Torsional levels of 3-acetylpyrrole

Let φ be the O–C–C–C(also bonded to H and N) dihedral angle of 3-acetylpyrrole (SMILES CC(=O)c1cc[nH]c1). In cm⁻¹, on 2π-periodic functions,

H = −F d²/dφ² + V, F = 0.644, V = 1333 − 58 cos φ − 1352 cos 2φ + 25 cos 3φ + 52 cos 4φ.

V was fitted to MP2/def2-TZVP energies along a relaxed scan (rms error 5 cm⁻¹), and F to the inverse reduced moment of inertia; the rounded numbers define H. Let E₀ < E₁ < … be the levels whose states are even in φ. Bound the ground level E₀ and the spacings above it, and find what they prove about the shape of 3-acetylpyrrole. All claims are about this model, not about experiment.

Bounds, including derived ones, the tabulated min U and any figure marked "at least", are rounded outwards (lower ones down, upper ones up). Percentages come from the printed numbers.

Between 0° and 180°, V peaks at 91° (2738.4). The well at 0° has V = 0.0000 and V″ = 4409.000, so its harmonic quantum is √(2·0.644·4409.000) = 75.3578 and its harmonic ground level 37.6789. The well at 180° has V = 66.0000 and V″ = 4743.000, so its harmonic quantum is √(2·0.644·4743.000) = 78.1600 and its harmonic ground level 105.0800.

For any S(φ), Barta's inequality with exp S gives E₀ ≥ min U, where U = V − 0.644(S″ + S′²). A cosine series S makes U a polynomial in cos φ, whose minimum is checked by Sturm's theorem.

S = 51.2 cos φ gives U ≈ 488.90 − 25.03 cos φ − 507.90 cos 2φ + 25.00 cos 3φ + 52.00 cos 4φ, with the minima 32.97 at 0° and 33.03 at 180°.

S = 51.28 cos φ + 1.763 cos 2φ gives a U with the minima 37.513 at 5° and 37.517 at 180°.

S = 58.511773 cos φ + 1.792937 cos 2φ − 0.8077263 cos 3φ gives a U with the minima 37.618606 at 0°, 37.618607 at 9° and 37.618606 at 180°.

cosines in S | best min U found | distance to the upper bound 37.618814, relative to the zero-point energy 37.6 | time
1 | 32.9 | 13% | 70 ms
2 | 37.51 | 0.29% | 100 ms
3 | 37.61860 | 0.00057% | 200 ms

Excited levels need another argument. Keep cos mφ for m ≤ M. Within the omitted waves H ≥ 0.644m², and only the first 4 of them couple back, so a finite matrix bounds every level from below. That floor passes E₁ only from m ≈ √(105.0/0.644) = 12.8. The upper ends are Ritz values, and the results after this table use M = 50. Rows that would repeat the one above are left out.

M | E₀ | E₁ | time
10 | [−269, 53] | [−240, 122] | 10 ms
20 | [−70, 38] | [−32, 106] | 20 ms
30 | [37.61873, 37.61884] | [104.99079, 104.99103] | 20 ms
40 | [37.618813, 37.618814] | [104.990986, 104.990987] | 40 ms

In this table Barta's bound with 3 cosines is passed at M = 30. The lowest harmonic level, 37.6789, is too high by at least 0.060.

With E₁ in [104.990986, 104.990987], the spacing E₁ − E₀ is 67.372 to 67.373. The same truncation works in the other sector, where the bounds are subtracted before rounding. Among sin mφ, the lowest level is 75.113 to 75.114 above E₀. E₀ is about 2700.8 below the lowest peak, at 91°.

Which levels belong to the well at 180°? A Ritz vector's residual, over the certified distance to the neighbouring levels, bounds the error in any probability (Davis–Kahan), here by 2×10⁻⁸. The weights from 91° to 180°, with its symmetric images, are:

level | energy | weight
E₀ | [37.618813, 37.618814] | ≤ 0.001
E₁ | [104.990986, 104.990987] | ≥ 0.999

So E₁ is the first of these levels to lie mostly in that range, and it is below the well's rim, 2738.4. That conformer of 3-acetylpyrrole is 67.372 to 67.373 cm⁻¹ above the ground level. Against the well at 0°, the minima alone would say 66.00, and the harmonic levels 67.40.

Gaps and ratios use the printed bounds unless stated. Intermediate decimals and uncertified values are each rounded from full precision.